Two-mode Rabi model with a Kerr term: bounds on ⟨b†b⟩

A doublet (σz = ±1, σ₊ = σ₋† = |↑⟩⟨↓|) couples to untruncated oscillators a and b. In units of a's quantum,
H = a†a + 1.5b†b + 0.1σz + 0.1a†²a² + 0.2(ab + a†b†)(σ₊ + σ₋).
Enclose ⟨b†b⟩ in the lowest of the states that H connects to |0,0,↓⟩ (no quanta in a, none in b).

Bounds are rounded outwards (lower ones down, upper ones up), and pivots are rounded down. Widths come from the printed numbers.

abσ₊ annihilates |0,0,↓⟩, and a†b†σ₊ and a†b†σ₋ alternately generate |0,0,↓⟩, |1,1,↑⟩, |2,2,↓⟩, |3,3,↑⟩, |4,4,↓⟩, …. In this chain d(n) = ⟨n|H|n⟩ and β(n) = ⟨n−1|H|n⟩², counting sites from 0.
|2j,2j,↓⟩: d(2j) = 2j + 1.5(2j) − 0.1 + 0.1(2j)(2j−1) = 0.4j² + 4.8j − 0.1, β(2j) = 0.04(2j)².
|2j+1,2j+1,↑⟩: d(2j+1) = (2j+1) + 1.5(2j+1) + 0.1 + 0.1(2j+1)(2j) = 0.4j² + 5.2j + 2.6, β(2j+1) = 0.04(2j+1)².
Thus d = −0.1, 2.6, 5.1, 8.2, 11.1, 14.6, 17.9, 21.8, … and β = 0, 0.04, 0.16, 0.36, 0.64, 1, 1.44, 1.96, ….

The lowest state is a trial state for H + εb†b, whose lowest level therefore obeys E(ε) ≤ E(0) + ε⟨b†b⟩. So E(0) is needed from above, and E(±ε) from below. The state ψ = (200, −15, 1) has Σψ² = 40226 and Σdψ² = −4000 + 585 + 5.1 = −3409.9, and the links subtract 2(3000√0.04 + 15√0.16) ≥ 1212, so ⟨H⟩ ≤ (−3409.9 − 1212)/40226 ≤ −0.1148. Its own value of b†b, (225 + 2)/40226 ≈ 0.00564, is no bound.

For ε = 0.05, d(2j) = 0.4j² + 4.9j − 0.1 and d(2j+1) = 0.4j² + 5.3j + 2.65. For any weight q > 0, a link can lower the energy by at most qψ(n)² + (β/q)ψ(n−1)², by a completed square. So H ≥ diag R, with R(n) = d(n) − q(n) − β(n+1)/q(n+1) and q(0) = 0. The weights q(2j) = 2.5(2j) and q(2j+1) = 2.5(2j+1) give
R(2j) = 0.4j² + 4.9j − 0.1 − 2.5(2j) − 0.016(2j+1) = 0.4j² − 0.132j − 0.116,
R(2j+1) = 0.4j² + 5.3j + 2.65 − 2.5(2j+1) − 0.016(2j+2) = 0.4j² + 0.268j + 0.118.
Beyond site 3, R(n) ≥ R(4) = 1.22 ≥ x = −0.1148, so there the pivots of H − x, eliminated inwards by p(n) = d(n) − x − β(n+1)/p(n+1), are at least q(n). From q(4) = 10, rounding down:
p(3): 8.4648 − 0.64/10 → 8.4008
p(2): 5.3148 − 0.36/8.4008 → 5.2719
p(1): 2.7648 − 0.16/5.2719 → 2.7344
p(0): 0.0148 − 0.04/2.7344 → 0.0001
All are positive, so E(0.05) ≥ −0.1148.

For ε = −0.05, d(2j) = 0.4j² + 4.7j − 0.1 and d(2j+1) = 0.4j² + 5.1j + 2.55. The same q gives R(2j) = 0.4j² − 0.332j − 0.116 and R(2j+1) = 0.4j² + 0.068j + 0.018. Beyond site 3, R(n) ≥ R(4) = 0.82 ≥ x = −0.1153, and from q(4) = 10:
p(3): 8.1653 − 0.64/10 → 8.1013
p(2): 5.1153 − 0.36/8.1013 → 5.0708
p(1): 2.6653 − 0.16/5.0708 → 2.6337
p(0): 0.0153 − 0.04/2.6337 → 0.0001
So E(−0.05) ≥ −0.1153.

Hence ⟨b†b⟩ ≥ (−0.1148 + 0.1148)/0.05 = 0 (which is trivial) and ⟨b†b⟩ ≤ (−0.1148 + 0.1153)/0.05 = 0.01. With more digits in the energies, and ⟨b†b⟩ ≈ 0.00559 as the scale:
last site kept | ε | lower | upper | width/⟨b†b⟩
1 | ±0.1 | 0.00 | 0.34 | 61
1 | ±0.01 | −0.012 | 0.024 | 6.4
1 | ±0.001 | −0.17 | 0.19 | 64
3 | ±0.1 | 0.00538 | 0.00581 | 0.077
3 | ±0.01 | 0.005566 | 0.005611 | 0.0081
3 | ±0.001 | 0.005575 | 0.005602 | 0.0048
5 | ±0.1 | 0.00538 | 0.00581 | 0.077
5 | ±0.01 | 0.005567 | 0.005610 | 0.0077
5 | ±0.001 | 0.0055863 | 0.0055907 | 7.9e-4

The curvature −E″(0) ≈ 0.0042 adds about 0.0042|ε| to the width at small ε, while errors in the energies are divided by |ε|. From the row with last site 5 and ε = ±0.001, 0.0055863 ≤ ⟨b†b⟩ ≤ 0.0055907.